The one-dimensional soft-Coulomb model of [He–H–H–H]⁺

Four electrons on a continuous line repel by w(r) = 1/√(r² + 1), in atomic units. Fixed nuclei of charges 2, 1, 1 and 1 at x = −4.25, −1.75, 2.25 and 4.25 attract each with v(x) = −2/√((x + 4.25)² + 1) − 1/√((x + 1.75)² + 1) − 1/√((x − 2.25)² + 1) − 1/√((x − 4.25)² + 1). E is the lowest triplet. Nuclear repulsion is not included.

Bounds, including those on v and orbital energies, are rounded outwards (lower ones down, upper ones up). Gaps come from the printed numbers.

Cutting the line at ±14 with Neumann conditions can only lower E, and v ≥ −0.402 outside. With one, two, three or four electrons out there, their repulsion dropped and the rest bounded as below, the energy is at least −5.184 − 0.402 = −5.586, −3.810 − 2 × 0.402 = −4.614, −2.207 − 3 × 0.402 = −3.413 or −4 × 0.402 = −1.608. So a lower bound for |x| < 14 holds on the whole line, up to −5.586.

At the nuclei, v(−4.25) = −2 − 1/√7.25 − 1/√43.25 − 1/√73.25 = −2.640, v(−1.75) = −2/√7.25 − 1 − 1/√17 − 1/√37 = −2.150, v(2.25) = −2/√43.25 − 1/√17 − 1 − 1/√5 = −1.994 and v(4.25) = −2/√73.25 − 1/√37 − 1/√5 − 1 = −1.845. Inside the cuts, orbitals 1 to 5 have energies of at least −2.207, −1.784, −1.717, −1.389, −1.200. Dropping w gives E ≥ −2 × 2.207 − 1.784 − 1.717 = −7.915.

A preliminary trial state gives E ≤ −5.88. Bazley's inequality w ≥ P[P(w + c)⁻¹P]⁻¹P − c holds for any projection P and shift c > 0. If P keeps the orbital products with energy under the cutoff −5.88 + 6c, all others stay at or above −5.88, and a finite matrix gives the bound. Projected singly, the pairs in the orbitals (1,1,2,3), even or odd under exchange, would trade means for harmonic means:
pair | number | ⟨w⟩ | 1/⟨1/(w + 0.05)⟩ − 0.05
(1,1) even | 1 | 0.712 | 0.635
(1,2) odd | 1.5 | 0.318 − 0.045 ≈ 0.273 | 0.220
(1,2) even | 0.5 | 0.318 + 0.045 ≈ 0.363 | 0.242
(1,3) odd | 1.5 | 0.367 − 0.062 ≈ 0.305 | 0.231
(1,3) even | 0.5 | 0.367 + 0.062 ≈ 0.429 | 0.262
(2,3) odd | 1 | 0.418 − 0.194 ≈ 0.224 | 0.195
First order is about −7.915 + 0.712 + 1.5 × 0.273 + 0.5 × 0.363 + 1.5 × 0.305 + 0.5 × 0.429 + 0.224 ≈ −5.716. The cutoff −5.58 keeps 246 triplets and gives −5.908. The best trial state's main configurations in the first eight orbitals have these uncertified weights.
orbitals | energy | in that matrix's lowest state | in the best trial state
(1,1,2,3) | −2 × 2.207 − 1.784 − 1.717 = −7.915 | 0.5955 | 0.5882
(1,1,2,4) | −2 × 2.207 − 1.784 − 1.389 = −7.587 | 0.2689 | 0.2689
(1,1,2,5) | −2 × 2.207 − 1.784 − 1.200 = −7.398 | 0.0362 | 0.0363
(1,1,3,4) | −2 × 2.207 − 1.717 − 1.389 = −7.520 | 0.0338 | 0.0347
(1,2,3,5) | −2.207 − 1.784 − 1.717 − 1.200 = −6.908 | 0.0129 | 0.0142
(1,2,3,4) | −2.207 − 1.784 − 1.717 − 1.389 = −7.097 | 0.0143 | 0.0139
(1,2,4,5) | −2.207 − 1.784 − 1.389 − 1.200 = −6.580 | 0.0042 | 0.0046
all others | – | 0.0342 | 0.0392

Rayleigh–Ritz with walls at ±14 gives upper bounds, and gaps are relative to w's effect, 2.02.
c | cutoff | Neumann states | lower | upper | gap | time
0.05 | −5.58 | 246 | −5.908 | −5.892 | 0.79% | 0.16 s
0.2 | −4.68 | 857 | −5.9000 | −5.8948 | 0.26% | 0.62 s
So −5.9000 ≤ E ≤ −5.8948. The trial state has ⟨Σw⟩ ≈ 1.82 and largest natural occupations 1.973, 0.997, 0.995, 0.021, with 1.70, 0.92, 0.69 and 0.69 electrons nearest to x = −4.25, −1.75, 2.25 and 4.25.

Moving the four nuclei gives:
spacings | nuclear repulsion | that plus E
1.5, 3, 1 | 3.1669 | [−3.5775, −3.5710]
2, 3.5, 1.5 | 2.5606 | [−3.7267, −3.7211]
2.5, 4, 2 | 2.13473 | [−3.7653, −3.7600]
3, 4.5, 2.5 | 1.8255 | [−3.758, −3.747]
4, 5.5, 3.5 | 1.4119 | [−3.700, −3.688]
So along this path the total has a local minimum between (2, 3.5, 1.5) and (3, 4.5, 2.5).